Cutting a C₁₁H₁₁ cation with one pentagon into fragments: lower bounds in the Hubbard model

The neutral parent is C₁₁H₁₁, with the SMILES [CH2]C1=CC=CC1=CC=CC=C. Its 11 carbons, numbered in that order, have one π orbital each, and the 11 bonds are 1–2–…–11 and 2–6. The Hamiltonian is H = −t Σ hᵢⱼ + U Σ nᵢ↑nᵢ↓, where hᵢⱼ = Σσ (c†ᵢσ cⱼσ + h.c.) hops along a bond. Here t = 1 and U = 12, so energies are in units of t.

We bound E₀, the lowest energy of this finite lattice model with 10 π electrons, using interacting pieces of at most six atoms.

Bounds are rounded outwards (lower ones down, upper ones up, after a tiny safety margin that can shift even round values). Gaps and percentages come from the printed numbers.

From above, the best determinant found, with Sᶻ = 1, gives −3.040 and a Lanczos vector of spin 0 over 213,444 determinants gives E₀ ≤ −4.278, with a hopping energy of −6.24. For a lower bound, put xᵢ = nᵢ − 1 and qᵢ = xᵢ²/2. Since Σxᵢ = −1, the on-site terms equal 12Σqᵢ − 6, and any multiple μ(Σxᵢ + 1) can be subtracted. If H is cut into pieces, E₀ is at least the sum of their lowest eigenvalues, each taken over all electron numbers N and spins S (Anderson's bound).

Start with the bonds. Each term is shared equally among those of the 11 pieces that contain it. Here μ = −5.4, which leaves a constant of −0.6. Like pieces share a row.

piece | how many | N, S | energy ≥
−h₁₂ + 12q₁ + 4q₂ + 5.4x₁ + 1.8x₂ | 1 | 1, 1/2 | −0.620
−h₂₃ + 4q₂ + 6q₃ + 1.8x₂ + 2.7x₃ | 3 | 1, 1/2 | −0.752
−h₂₆ + 4(q₂ + q₆) + 1.8(x₂ + x₆) | 1 | 2, 0 | −0.829
−h₃₄ + 6(q₃ + q₄) + 2.7(x₃ + x₄) | 5 | 1, 1/2 | −0.701
−h₁₀,₁₁ + 6q₁₀ + 12q₁₁ + 2.7x₁₀ + 5.4x₁₁ | 1 | 1, 1/2 | −0.562

So E₀ ≥ −0.6 − 0.620 − 3×0.752 − 0.829 − 5×0.701 − 0.562 = −8.372. The pieces' ground states disagree: ⟨q₂⟩ is 0.073 in {2, 6} but 0.299 in {1, 2} (the trial state has 0.095). Moving a little of a term to the piece where it contributes the higher energy raises the sum.

The next table tunes the shares, then adds a free-electron piece that spans the whole graph (its minimum is −Σ|one-electron levels|), and then lets overlapping pieces trade terms Sᵢ·Sⱼ, xᵢxⱼ and longer hops that cancel in the sum. Each entry has its own tuned μ. A piece that lies inside a larger one is dropped. A linking piece is a bond that those rings miss, with its neighbours if that makes at most six.

pieces | how many | atoms in each | equal | tuned | free piece | trades | gap/hopping energy | seconds
bonds | 11 | 2 | −7.812 | −7.779 | −7.715 | −7.715 | 55% | 2.1
stars (an atom and its neighbours) | 9 | 3–4 | −5.634 | −5.082 | −5.082 | −5.080 | 13% | 5.6
connected triples | 13 | 3 | −5.966 | −5.529 | −5.529 | −5.502 | 20% | 5.7
pentagons with linking pieces | 6 | 4–5 | −5.339 | −4.666 | −4.666 | −4.633 | 5.7% | 8.7
connected sets of four | 17 | 4 | −5.764 | −4.894 | −4.894 | −4.780 | 8.0% | 21
bonds with all their neighbours | 9 | 4–6 | −5.452 | −4.776 | −4.776 | −4.644 | 5.9% | 23

For the pentagons with linking pieces, the three steps remove 63%, 0% and 3% of the equal shares' gap.

Here is a whole certificate on the pentagons with linking pieces, with the shares from the column “tuned” rounded. Here μ = −4.35, which leaves a constant of −1.65. A piece's slack is its mean in the trial state less its bound.

piece | copies | N, S | energy ≥ | slack
−h₁₂ − 0.45h₂₃ − 0.4h₂₆ + 12q₁ + 8.4q₂ + 2.35q₃ + 1.3q₆ + 4.35x₁ + 3.3x₂ + 0.9x₃ + 0.45x₆ | 1 | 3, 1/2 | −0.546 | 0.082
−0.55h₂₃ − 0.4h₂₆ − (h₃₄ + h₄₅) − 0.65h₅₆ + 2.9q₂ + 9.65q₃ + 12q₄ + 9.6q₅ + 3.8q₆ + 0.85x₂ + 3.45x₃ + 4.35x₄ + 3.5x₅ + 1.25x₆ | 1 | 5, 1/2 | −0.905 | 0.084
−0.2h₂₆ − 0.35h₅₆ − 0.6h₆₇ − 0.25h₇₈ + 0.7q₂ + 2.4q₅ + 4.8q₆ + 5.05q₇ + 1.35q₈ + 0.2x₂ + 0.85x₅ + 1.8x₆ + 1.75x₇ + 0.45x₈ | 1 | 5, 1/2 | −0.423 | 0.090
−0.4h₆₇ − 0.75h₇₈ − 0.5h₈₉ + 2.1q₆ + 6.95q₇ + 7.35q₈ + 3.3q₉ + 0.85x₆ + 2.6x₇ + 2.45x₈ + 1.2x₉ | 1 | 4, 0 | −0.497 | 0.096
0.05(q₈ + q₉) | 1 | 2, 0 or 2, 1 | −0.001 | 0.005
−0.5h₈₉ − (h₉,₁₀ + h₁₀,₁₁) + 3.25q₈ + 8.65q₉ + 12(q₁₀ + q₁₁) + 1.45x₈ + 3.15x₉ + 4.35(x₁₀ + x₁₁) | 1 | 3, 1/2 | −0.674 | 0.061

So E₀ ≥ −1.65 − 0.546 − 0.905 − 0.423 − 0.497 − 0.001 − 0.674 = −4.696. The slacks add up to 0.418, which is this certificate's gap, and 23% of that lies in the piece on {6, 7, 8, 9}. The best entry in the table of all the cuts gives −4.633 ≤ E₀ ≤ −4.278.